A one-dimensional cluster A₂BC with contact forces

The real line holds two bosons A of mass 1, one particle B of mass 5 and one particle C of mass 5. H = Σpᵢ²/2mᵢ + Σgᵢⱼδ(xᵢ − xⱼ) over six pairs (ħ = 1), where g(AA) = 2, g(AB) = −4, g(AC) = −2 and g(BC) = 1. Is A₂BC stable, and where is the bottom E of its spectrum?

Decimal bounds, including those on the margin of stability, are rounded outwards (lower ones down, upper ones up). Percentages come from the printed bounds.

A pair of reduced mass μ has the cusp exp(−κ|x|), with κ = −μg: κ(AA) = −2 × 1/2 = −1, κ(AB) = 4 × 5/6 = 10/3, κ(AC) = 2 × 5/6 = 5/3 and κ(BC) = −1 × 5/2 = −5/2. So AB is bound at −½ × 10/3 × 4 = −20/3 and AC is bound at −½ × 5/3 × 2 = −5/3.

Hall–Post: the internal kinetic energy is the sum of the pairs' relative ones with weights (mᵢ + mⱼ)/12, and each weight divides that pair's energy. Dropping the AA and BC repulsion leaves E ≥ −2 × (20/3)/(1/2) − 2 × (5/3)/(1/2) = −100/3 ≥ −33.3334.

Barta: E is at least the least Hψ/ψ of any positive ψ. The product ψ of the six cusps cancels every δ, and decays in each gap at the rate a = Σκ of the pairs spanning it. With vᵢ = −∂ᵢ ln ψ/mᵢ, the six orderings up to reflection have
ordering | a | v | Hψ/ψ = −Σ½mv² | probability
AABC | 4, 10, 5/6 | −4, −6, 11/6, 1/6 | −8 − 18 − 605/72 − 5/72 = −1241/36 | 90/1529
AACB | 4, 10, 25/6 | −4, −6, 7/6, 5/6 | −8 − 18 − 245/72 − 125/72 = −1121/36 | 18/1529
ABAC | 4, 3/2, 5/6 | −4, 1/2, 2/3, 1/6 | −8 − 5/8 − 2/9 − 5/72 = −107/12 | 600/1529
ABCA | 4, 3/2, 4 | −4, 1/2, −1/2, 4 | −8 − 5/8 − 5/8 − 8 = −69/4 | 125/1529
ACAB | 4, 3/2, 25/6 | −4, 1/2, −8/3, 5/6 | −8 − 5/8 − 32/9 − 125/72 = −167/12 | 120/1529
BAAC | 25/6, 3/2, 5/6 | −5/6, 8/3, 2/3, 1/6 | −125/72 − 32/9 − 2/9 − 5/72 = −67/12 | 576/1529
The least value, in AABC, proves E ≥ −1241/36 ≥ −34.4723. The probabilities go as 1/Πa, and averaging gives E ≤ −64221/6116 ≤ −10.5004.

The v need not be a gradient. Squaring ∂ᵢ + mᵢvᵢ proves E ≥ −max Σ½mv² whenever the separation speeds of two neighbours, before and after their exchange, add up to at least −2g: −4 for AA, 8 for AB, 4 for AC and −2 for BC. The optimum rounds to this, with v reversed and negated in mirror images.
ordering | v | Σ½mv²
AABC | −2.38, −4.38, 1.22, 0.13 | 16.18765
AACB | −2.43, −4.43, 1.14, 0.23 | 16.14615
ABAC | −4.32, −0.74, 1.66, 1.27 | 16.11025
ABCA | −3.84, 0.5, −0.5, 3.89 | 16.18885
ACAB | −3.74, −0.47, −2.04, 1.62 | 16.18785
BAAC | −1.88, 2.54, 0.54, 1.27 | 16.23985
In ABCA, for instance, AB has 4.34 + 3.66 = 8 with BACA, BC has −1 − 1 = −2 with ACBA and CA has 4.39 − 0.39 = 4 with ABAC. Hence E ≥ −16.23985.

For an upper bound, let the rate in a gap depend freely on the two groups that it separates: a = 3.9 for A–ABC, 6.7 for B–A₂C, 3.5 for C–A₂B, 8.8 for A₂–BC and 4.4 for AB–AC.
ordering | probability | v | Σ½mv² | contacts Σga
AABC | 0.1329 | −3.9, −4.9, 1.06, 0.7 | 23.64 | 7.8 − 35.2 + 3.5 = −23.9
AACB | 0.0694 | −3.9, −4.9, 0.42, 1.34 | 24.54 | 7.8 − 17.6 + 6.7 = −3.1
ABAC | 0.2657 | −3.9, −0.1, 0.9, 0.7 | 9.260 | −15.6 − 17.6 − 7 = −40.2
ABCA | 0.2385 | −3.9, −0.1, 0.1, 3.9 | 15.26 | −15.6 + 4.4 − 7.8 = −19
ACAB | 0.1388 | −3.9, −0.1, −2.3, 1.34 | 14.76 | −7.8 − 8.8 − 26.8 = −43.4
BAAC | 0.1547 | −1.34, 2.3, 0.9, 0.7 | 8.764 | −26.8 + 8.8 − 7 = −25
The unrounded entries give E ≤ −14.1463, and sums of 3, 8 and 24 such functions, with identical particles told apart and then symmetrized, give −14.4588, −14.6228 and −14.7059 (1.4 s).

Against E ≤ −14.7059, relative gaps are 127% for Hall–Post, 134% for Barta and 10% for the unrounded v, whose bound is −16.1738 (20 ms). Dropping the AA repulsion lowers that to −19.522. Dropping the BC repulsion lowers that to −17.687. Uncertified, the optimum's multipliers (and the trial state) give probability 0.174 (0.245) to ABAC, 0.285 (0.241) to ABCA and 0.135 (0.155) to ACAB, the trial state's three likeliest orderings, while ⟨δ⟩ is 1.33 (1.43) for AA, 3.24 (3.17) for AB, 2.43 (2.17) for AC and 0.66 (1.74) for BC.

The same bound on the fragments gives thresholds of at least −10.8282 for C + A₂B, at least −9.4566 for A + ABC, −25/3 for AB + AC, at least −2.4624 for B + A₂C and 0 for A₂ + BC. So A₂BC is stable, by at least 3.8777, or about 26% of |E|.